Exactly solvable pieces for the spin-3/2 Heisenberg model on the doubled simple cubic lattice, J = (1, 3/4)

Spins 3/2 sit on the infinite doubled simple cubic lattice (two copies, or layers, joined site by site). Its 3D cell has two sites (A1, A2), and A1(1,0,0) is A1 shifted by (1,0,0) cells. Each cell's seven bonds form two symmetry classes:
class 1, J₁ = 1: A1–A1(1,0,0), A1–A1(0,1,0), A1–A1(0,0,1), A2–A2(1,0,0), A2–A2(0,1,0), A2–A2(0,0,1) (in a layer, making separate nets)
class 2, J₂ = 3/4: A1–A2 (rungs, making dimers)
H = Σ J Sᵢ·Sⱼ counts each bond once, with ħ = 1. Bound the ground-state energy per site, e.

Decimal bounds are rounded outwards (lower ones down, upper ones up). Gaps and percentages come from the printed numbers.

Let cₖ be the mean of ⟨S·S⟩ over class k. The classes have 3 and 1/2 bonds per site, so e = 3c₁ + (3/8)c₂. An operator inequality on a small piece, averaged over its symmetry copies, constrains c₁ and c₂ in any state. Minimizing e under such constraints gives a lower bound. A piece's sites are numbered as listed, and a sum of spins shares its letter with its quantum number.

Single bonds allow −15/4 ≤ c₁, c₂ ≤ 9/4, so e ≥ −405/32, with the optimum c = (−15/4, −15/4).

Stars.
(a) On the six-arm star {A1, A1(1,0,0), A1(−1,0,0), A1(0,1,0), A1(0,−1,0), A1(0,0,1), A1(0,0,−1)}, K = S₂+…+S₇ and T = S₁+K give S₁·K = (1/2)T(T+1) − (1/2)K(K+1) − 15/8, with minimum −15 at (K, T) = (9, 15/2) (next −27/2 at (8, 13/2), then −12 at (7, 11/2)). Its six bonds of class 1 give 6c₁ ≥ −15, which the last optimum's −45/2 violates.
(b) On the seven-arm star {A1, A2, A1(1,0,0), A1(−1,0,0), A1(0,1,0), A1(0,−1,0), A1(0,0,1), A1(0,0,−1)}, K = S₂+…+S₈ and T = S₁+K give S₁·K = (1/2)T(T+1) − (1/2)K(K+1) − 15/8, with minimum −69/4 at (K, T) = (21/2, 9) (next −63/4 at (19/2, 8), then −57/4 at (17/2, 7)). Its bonds 1–3, 1–4, 1–5, 1–6, 1–7, 1–8 (class 1) and 1–2 (class 2) give 6c₁ + c₂ ≥ −69/4, which the last optimum's −105/4 violates.
By (a) and (b), e = (1/8)(6c₁) + (3/8)(6c₁ + c₂) ≥ −15/8 − 207/32 = −267/32, now at c = (−5/2, −9/4).

Complete multipartite pieces.
(c) On the square {A1, A2(1,0,0), A2, A1(1,0,0)} (opposite corners first), K = S₁+S₂, L = S₃+S₄ and T = K+L give K·L = (1/2)T(T+1) − (1/2)L(L+1) − (1/2)K(K+1), with minimum −12 at (K, L, T) = (3, 3, 0) (next −11 at (3, 3, 1)). Its bonds 1–4, 2–3 (class 1) and 1–3, 2–4 (class 2) give 2c₁ + 2c₂ ≥ −12, which the last optimum's −19/2 satisfies.
They gain nothing, as c = (−5/2, −9/4) still satisfies both inequalities kept for these pieces. The other is 4c₁ ≥ −12, from equal weights on the square {A1, A1(1,1,0), A1(1,0,0), A1(0,1,0)} (opposite corners first).

Trial states give upper bounds.
Put A2 down and A1 up, reversing with each step along the first, second or third axis. Then 6 of 6 and 1 of 1 bonds are antiparallel, so c = (−9/4, −9/4) and e ≤ −243/32 = −7.59375.
On each antiparallel bond, with i up and j down, now apply exp(−2iθ SˣᵢSʸⱼ), and write s = sin θ, u = cos θ. These gates commute, and a partner of spin S shortens a site's mean spin by u^(2S). Summing 2S over a site's partners gives m = 21. With g = uᵐ⁻¹, a gated bond's ⟨S·S⟩ is multiplied by gᵢgⱼ + s(gᵢ + gⱼ):
  c₁ = −(9/4)u⁴⁰ − (9/2)su²⁰
  c₂ = −(9/4)u⁴⁰ − (9/2)su²⁰
At s = 0.05, c ≈ (−2.35957, −2.35957) and e ≤ −7.9635.

Each row keeps the pieces above it, except in the last column. Gaps run from the exact fractions above to the −7.9635 of the gated state, relative to its magnitude.
pieces added | inequalities kept for these pieces (the strongest for each left side) | e ≥ | gap | e ≥ from these and single bonds
single bonds | 4 | −12.6563 | 59% | −12.6563
stars | 5 | −8.3438 | 4.8% | −8.3438
complete multipartite pieces | 2 | −8.3438 | 4.8% | −10.1250
The last column also rests on:
  for complete multipartite pieces, e = (3/16)(2c₁ + 2c₂) + (21/32)(4c₁) ≥ −9/4 − 63/8 = −81/8
Of the inequalities kept in all rows together, three aren't printed above, as no bound in the table needs them.

So −8.3438 ≤ e ≤ −7.9635. The gated state leaves slack 0.8426 in (a) and 0.7330 in (b). Multiplied by 1/8 and 3/8, that is 28% and 72% of the gap of 0.3803. With e ≤ −7.9635, single bonds and the lettered inequalities force −2.500 ≤ c₁ ≤ −2.185; c₂ ≤ −1.236.

Varying J₂ alone needs no new inequality. The bound is then a broken line:
J₂ | optimal c | e ≥
0 to 1 | (−5/2, −9/4) | −15/2 − (9/8)J₂
1 to 2 | (−9/4, −15/4) | −27/4 − (15/8)J₂